The best order of 9 unequal line charges on a ring

9 classical particles move on a circle of radius 1: 3 of kind A (charge q = 1), 4 of kind B (charge q = 2) and 2 of kind C (charge q = 4). A pair at chord distance r adds −qq′ ln r. Find the order in the ground state, and enclose its energy E₀.

Bounds, including the cost of other orders, are rounded outwards (lower ones down, upper ones up), and the closest rival's energy down and its slack up. Percentages come from the printed bounds.

Clusters first. Each pair is best off diametrically opposite, which gives AA 3 × (−0.6931), AB 12 × (−1.3863), AC 6 × (−2.7726), BB 6 × (−2.7726), BC 8 × (−5.5452), CC 1 × (−11.0904). So E₀ ≥ −107.44. The sum of a triple's three such pair energies has the minimum (certified as below) AAA −1.648 (×1), AAB −2.807 (×12), AAC −5.306 (×6), ABB −4.499 (×18), ABC −8.163 (×24), ACC −14.266 (×3), BBB −6.592 (×4), BBC −11.229 (×12), BCC −17.995 (×4). Each pair lies in 7 triples, and dividing the total by 7 gives E₀ ≥ −88.57. The 126 clusters of 4, divided by 21, give −76.39. The 126 clusters of 5, divided by 35, give −67.64.

In a fixed cyclic order a pair's angle θ stays between 0 and 2π, and with r = 2 sin(θ/2) its energy has a second derivative of at least (1/4)qq′. Under shifts δ with Σqδ = 0, the pairs' Taylor terms ½ × (1/4)qq′(δ − δ′)² add up to (19/8)Σqδ², as Σq = 19. So trial angles with net torques G (per radian) bound their whole order by E ≥ E_trial − Σ (2/19)G²/q. Take ABBACABBC at 0, 30.82, 69.64, 100.44, 145.18, 190, 220.95, 260.46, 315.14 degrees. For each later particle, a row gives the distance, the pair energy and the torque on that particle, each calculated from the angles.
A₁ | 0.5314, 1.264297, 3.628 | 1.142, −0.2655628, 1.4377 | 1.537, −0.4298415, 0.4163 | 1.9084, −2.585011, 0.6271 | 1.9924, −0.6893346, −0.0437 | 1.8736, −1.2557766, −0.3734 | 1.5269, −0.8464999, −0.846 | 0.7631, 1.0814185, −4.8452
B₂ | 0.6647, 1.6339697, 5.6761 | 1.1417, −0.2650609, 1.4383 | 1.6808, −4.1539444, 2.5798 | 1.9671, −1.3531003, 0.1837 | 1.9922, −2.7569389, −0.1773 | 1.8153, −2.3849193, −0.925 | 1.2269, −1.6360366, −5.1493
B₃ | 0.5311, 1.2655638, 3.6305 | 1.225, −1.6234385, 5.1623 | 1.7352, −1.1022267, 0.5732 | 1.9376, −2.6458889, 0.5115 | 1.9911, −2.754731, −0.1894 | 1.6821, −4.1602396, −2.5729
A₄ | 0.7612, 1.0915813, 4.8596 | 1.4088, −0.3427191, 0.5039 | 1.7365, −1.103725, 0.5714 | 1.9697, −1.3557382, 0.1761 | 1.909, −2.5863221, −0.6248
C₅ | 0.7625, 1.0848027, 4.85 | 1.2282, −1.6441186, 5.141 | 1.6894, −4.1950045, 2.5346 | 1.9923, −11.0288643, 0.7027
A₆ | 0.5336, 1.2560835, 3.612 | 1.1537, −0.2859833, 1.416 | 1.7751, −2.2955366, 1.038
B₇ | 0.676, 1.5662624, 5.5689 | 1.465, −3.0546616, 3.7177
B₈ | 0.9185, 0.6797618, 7.7366
particle | G | slack
A₁ | −0.0008 | 6.74×10⁻⁸
B₂ | 0.0017 | 1.52×10⁻⁷
B₃ | −0.0014 | 1.03×10⁻⁷
A₄ | −0.0011 | 1.27×10⁻⁷
C₅ | 0.0005 | 6.58×10⁻⁹
A₆ | 0.0011 | 1.27×10⁻⁷
B₇ | −0.0014 | 1.03×10⁻⁷
B₈ | −0.0014 | 1.03×10⁻⁷
C₉ | 0.0028 | 2.06×10⁻⁷
The rows' pair energies sum to −3.7263109 − 10.9160307 − 11.0209609 − 4.2969231 − 15.7831847 − 1.3254364 − 1.4883992 + 0.6797618. The minimum for ABBACABBC is therefore in [−47.8774851, −47.8774841].

trial for ABBACABBC | lower | upper | gap/(Σ_pairs qq′)
equal spacing | −50.6 | −46.6 | 2.6%
equilibrium rounded to 5° | −47.902 | −47.870 | 0.021%
equilibrium rounded to 1° | −47.8842 | −47.8750 | 0.0059%
equilibrium rounded to 0.1° | −47.87761 | −47.87743 | 0.00012%
Here Σ_pairs qq′ = 155. Measured from the final upper bound, the cluster bounds leave 38%, 26%, 18% and 13%.

The closest rival, ABACABBBC, taken at 0, 30.9, 61.8, 106.6, 151.3, 182.1, 221, 260.4, 315.1, has the torques 0.0054, 0.00327, −0.00877, −0.01679, 0.00618, 0.0062, 0.00108, 0.02108, −0.01765, so it can't go below its energy less its slack, −47.877162 − 0.000057 = −47.877219. Certifying all 76 orders (up to rotation and reflection) at their equilibria, in interval arithmetic, took 0.2 s. The table has the lowest 14 and the highest two.
rank | order | spacings, each to the nearest degree | E, at least
1 | ABBACABBC | 31, 39, 31, 45, 45, 31, 40, 55, 45 | −47.8774845
2 | ABACABBBC | 31, 31, 45, 45, 31, 39, 39, 55, 45 | −47.877182
3 | ABBBACABC | 31, 39, 39, 31, 45, 45, 31, 55, 45 | −47.87266
4 | AACABBBBC | 23, 45, 45, 31, 39, 39, 39, 55, 45 | −47.8666
5 | ABBBBACAC | 31, 39, 39, 39, 31, 45, 46, 46, 45 | −47.8654
6 | ABBACBABC | 31, 39, 31, 45, 54, 31, 31, 54, 45 | −47.8582
7 | ABACBABBC | 31, 31, 45, 54, 30, 30, 39, 55, 45 | −47.8545
8 | ABABCABBC | 31, 30, 30, 54, 45, 31, 40, 55, 45 | −47.8545
9 | ABABCBBAC | 31, 30, 30, 54, 55, 40, 31, 45, 45 | −47.8540
10 | AABCABBBC | 22, 30, 54, 45, 31, 39, 39, 55, 44 | −47.8501
11 | AABCBBBAC | 22, 30, 55, 55, 39, 39, 31, 45, 44 | −47.8494
12 | ABBABCABC | 31, 39, 30, 30, 54, 45, 31, 55, 45 | −47.8486
13 | ABBABCBAC | 31, 39, 30, 30, 54, 55, 31, 45, 45 | −47.8483
14 | AABBCABBC | 22, 30, 39, 55, 45, 31, 40, 55, 44 | −47.8467
75 | AAABBBCCB | 21, 21, 29, 38, 39, 55, 72, 55, 30 | −47.674
76 | AAABBCCBB | 21, 21, 29, 39, 55, 72, 55, 39, 29 | −47.666
The first equilibrium's energy is at most −47.8774844. So −47.8774845 ≤ E₀ ≤ −47.8774844, and the ground state is ABBACABBC. Any inequivalent order costs at least 0.00030 more, about 0.00019% of Σ_pairs qq′.